Random isotopes in a harmonic ruby lattice: the zero-point energy

Atoms of mass 1 on the infinite ruby lattice (the 3.4.6.4 tiling) have one displacement x each. A site has 2 hexagon bonds and 2 triangle bonds. A bond costs ½K(x_i − x_j)², with K = 2 (hexagon) and 1 (triangle), and each site has a tether 4x². Independently, with probability 3/4, each atom has its mass multiplied by 4.
Bound the quantum ground-state energy per atom, e, with ħ = 1.

Bounds and ranges, including those in percent, are rounded outwards (lower ends down, upper ends up). Gaps and other percentages come from the printed bounds.

Let ξ = 1 or 1/4 be the factor on an atom's inverse mass, so that ξ_k = ⟨ξᵏ⟩ = 7/16, 19/64, 67/256, 259/1024, 1027/4096. With D the force-constant matrix in mass-weighted coordinates, e = ½ tr √D per atom. This is 1.858429 to 1.858430 if every ξ = 1, and 0.929214 to 0.929215 if every ξ = 1/4. It is jointly concave in the ξ's and, as a trace norm, jointly convex in their square roots. By Jensen's inequality, the uniform crystal with ξ = 7/16 gives e ≤ 1.2293, and that with ξ = 25/64 = ⟨√ξ⟩² gives e ≥ 1.1615. The latter is also the energy of two pure domains, up to rounding.

At most μ₀ = 1 mode per atom can have ω > 0. The moments μ_k = tr Dᵏ per atom are sums over closed walks on the atoms. Staying has the weight 14/m, and stepping along a bond −K/m. Using one atom j times brings a factor ξ_j:
μ₁ = 14ξ₁ = 49/8
μ₂ = 196ξ₂ + 10ξ₁² = 7693/128
μ₃ = 2744ξ₃ + 420ξ₁ξ₂ − 2ξ₁³ = 1582161/2048
μ₄ = 38416ξ₄ + 7840ξ₁ξ₃ + 3954ξ₂² + 20ξ₁²ξ₂ + 16ξ₁⁴ = 22455193/2048
μ₅ = 537824ξ₅ + 137200ξ₁ξ₄ + 139580ξ₂ξ₃ + 2660ξ₁²ξ₃ + 2650ξ₁ξ₂² + 1040ξ₁³ξ₂ − 40ξ₁⁵ ≈ 161137.7

Now 2e sums ω over the modes, and μ_k sums ω²ᵏ. By Hölder's inequality, e ≤ ½√(μ₀μ₁) ≤ 1.2375 and e ≥ ½√(μ₁³/μ₂) ≥ 0.9776. Polynomials that are nonnegative for ω ≥ 0 and have no odd power beyond ω, summed over the modes, do better:
(ω − 2)²(ω − 4)²(ω² + 12ω + 44) = ω⁶ − 48ω⁴ + 1200ω² − 3456ω + 2816 ≥ 0, so 6912e ≤ 2816μ₀ + 1200μ₁ − 48μ₂ + μ₃, or e ≤ 1.1652.
ω(ω − 2)²(ω − 4)²(11ω³ + 132ω² + 556ω + 864) = 11ω⁸ − 456ω⁶ + 6576ω⁴ − 47360ω² + 55296ω ≥ 0, so 110592e ≥ 47360μ₁ − 6576μ₂ + 456μ₃ − 11μ₄, or e ≥ 1.1440.

Such polynomials with n double roots need the moments up to μ_2n, and the best roots are Gauss nodes. The moments are exact, from an expansion in the fluctuations of ξ with the listed number of terms.
n | μ_2n/μ_(2n−1) | terms | e ≥ | e ≤ | gap/upper bound | seconds from n − 1 to n
2 | 14.2 | 334 | 1.1483 | 1.1640 | 1.3% | 0.003
3 | 14.9 | 1845 | 1.1588 | 1.1624 | 0.31% | 0.005
4 | 15.2 | 9387 | 1.16120 | 1.16196 | 0.065% | 0.02
5 | 15.5 | 44967 | 1.161838 | 1.161918 | 0.0069% | 0.09
6 | 15.7 | 210931 | 1.161883 | 1.161914 | 0.0027% | 0.5
7 | 15.9 | 973542 | 1.161908 | 1.161912 | 0.00034% | 3
In all, 1.161908 ≤ e ≤ 1.161912.

The random mixture lies 0.033% to 0.034% above two pure domains, so zero-point motion strictly favours demixing. At other probabilities, with n = 6:
probability | μ₁ | μ₂ | e ≥ | e ≤ | excess over domains
0.1 | 12.95 | 186.18125 | 1.765691 | 1.765699 | 0.010% to 0.011%
0.25 | 11.375 | 156.66 | 1.626507 | 1.626523 | 0.023% to 0.025%
0.5 | 8.75 | 108.03125 | 1.394333 | 1.394350 | 0.036% to 0.038%
0.9 | 4.55 | 31.68125 | 1.022309 | 1.022326 | 0.016% to 0.019%